An electron in a layer with a magnetic field and Neumann walls: Temple and Lehmann bounds

In effective atomic units, H = −½ d²/dz² + 0.125z² acts in the 1D continuum region 0 < z < 3, with ∂ψ/∂z = 0 at z = 0 and ∂ψ/∂z = 0 at z = 3. A magnetic field B = 0.5 lies in the plane of the walls, and the momentum along them centres its parabola at z = 0. Enclose E, the lowest level.

Bounds, including intermediate ones, are rounded outwards (lower ones down, upper ones up). Gaps and percentages come from the printed numbers.

If E < ρ ≤ E₂, the second level, then (H − E)(H − ρ) ≥ 0. That gives Temple's E ≥ ⟨H⟩ − variance/(ρ − ⟨H⟩) whenever ⟨H⟩ < ρ. Since 0.125z² ≥ 0, and the second level without it is at least 0.5483, E₂ ≥ 0.5483. Rounding down, take ρ = 0.54.

Put z = 3x and write ψ = f(x). On 0 < x < 1,
  Hf = [−4f″ + 81x² f]/72.
The measure is dx, and f needs f′(0) = 0 and f′(1) = 0. The first three basis functions are
  f₁ = 1,  Hf₁ = (9/8)x²
  f₂ = 3x² − 2x³,  Hf₂ = −1/3 + (2/3)x + (27/8)x⁴ − (9/4)x⁵
  f₃ = 4x³ − 3x⁴,  Hf₃ = −(4/3)x + 2x² + (9/2)x⁵ − (27/8)x⁶
i, j | ⟨fᵢ, fⱼ⟩ | ⟨fᵢ, Hfⱼ⟩ | ⟨Hfᵢ, Hfⱼ⟩
1, 1 | 1 | 3/8 | 81/320
1, 2 | 1/2 | 3/10 | 517/1792
2, 2 | 13/35 | 547/1680 | 48641/133056
1, 3 | 2/5 | 15/56 | 183/640
2, 3 | 9/28 | 73/240 | 493673/1330560
3, 3 | 2/7 | 2741/9240 | 3509917/8648640

Alone, f₁ has ⟨H⟩ = 3/8 ≈ 0.375 and variance 0.1125. Subtracting 0.1125/0.165 ≈ 0.682 gives E ≥ −0.307.
The 2×2 secular equation 8160ε² − 11080ε + 2157 = 0 has roots 0.23553 and 1.1224 (rounded up), so E ≤ 0.23553. Lehmann's vector, which maximizes the Temple bound, is near
  f = 4f₁ − 3f₂ = 4 − 9x² + 6x³,
  Hf = 1 − 2x + (9/2)x² − (81/8)x⁴ + (27/4)x⁵,
with ⟨H⟩ = 969/4112 ≈ 0.23565 and variance 0.001122. Subtracting 0.001122/0.3044 ≈ 0.00369 gives E ≥ 0.23196.
The 3×3 secular equation ε³ − 3.97779ε² + 3.74839ε − 0.674597 ≈ 0 has roots 0.23521, 1.0753 and 2.6673 (rounded up), so E ≤ 0.23521. Lehmann's vector is near
  f = 20f₁ − 17f₂ + 2f₃ = 20 − 51x² + 42x³ − 6x⁴,
  Hf = 17/3 − 14x + (53/2)x² − (459/8)x⁴ + (189/4)x⁵ − (27/4)x⁶,
with ⟨H⟩ ≈ 0.235286 and variance 5.364e-4. Subtracting 5.364e-4/0.3047 ≈ 0.001760 gives E ≥ 0.23352.

More polynomials close the gap, which is given relative to Δ = E₂ − E ≈ 0.838:
functions | Ritz upper | Temple with Ritz's vector | Lehmann lower | gap/Δ | seconds
1 | 0.38 | −0.31 | −0.31 | 0.82 | 0.001
2 | 0.2356 | 0.2314 | 0.2320 | 0.0043 | 0.003
3 | 0.2353 | 0.2335 | 0.2335 | 0.0021 | 0.005
4 | 0.23515 | 0.23451 | 0.23455 | 7.2e-4 | 0.006
6 | 0.23512390 | 0.23512291 | 0.23512305 | 1.0e-6 | 0.008
8 | 0.2351238817 | 0.2351238705 | 0.2351238731 | 1.0e-8 | 0.01

The lower bound that each floor gives, with three functions (the last is min Hψ/ψ for a polynomial with one node):
floor | ρ | Lehmann
potential's minimum | 0.5483 | 0.23359
local energy | 1.073 | 0.23511
At ρ = 0.54, raising the lower bound from 0.2335 to 0.2351238731 closes 90% of the 3-function gap.

The lowest level of H + gz is concave in g, with slope ⟨z⟩. Local-energy bounds put it above 0.243702 at g = 0.01, above 0.226448 at g = −0.01 and below 0.235124 at g = 0. The two chords give 0.8578 ≤ ⟨z⟩ ≤ 0.8676.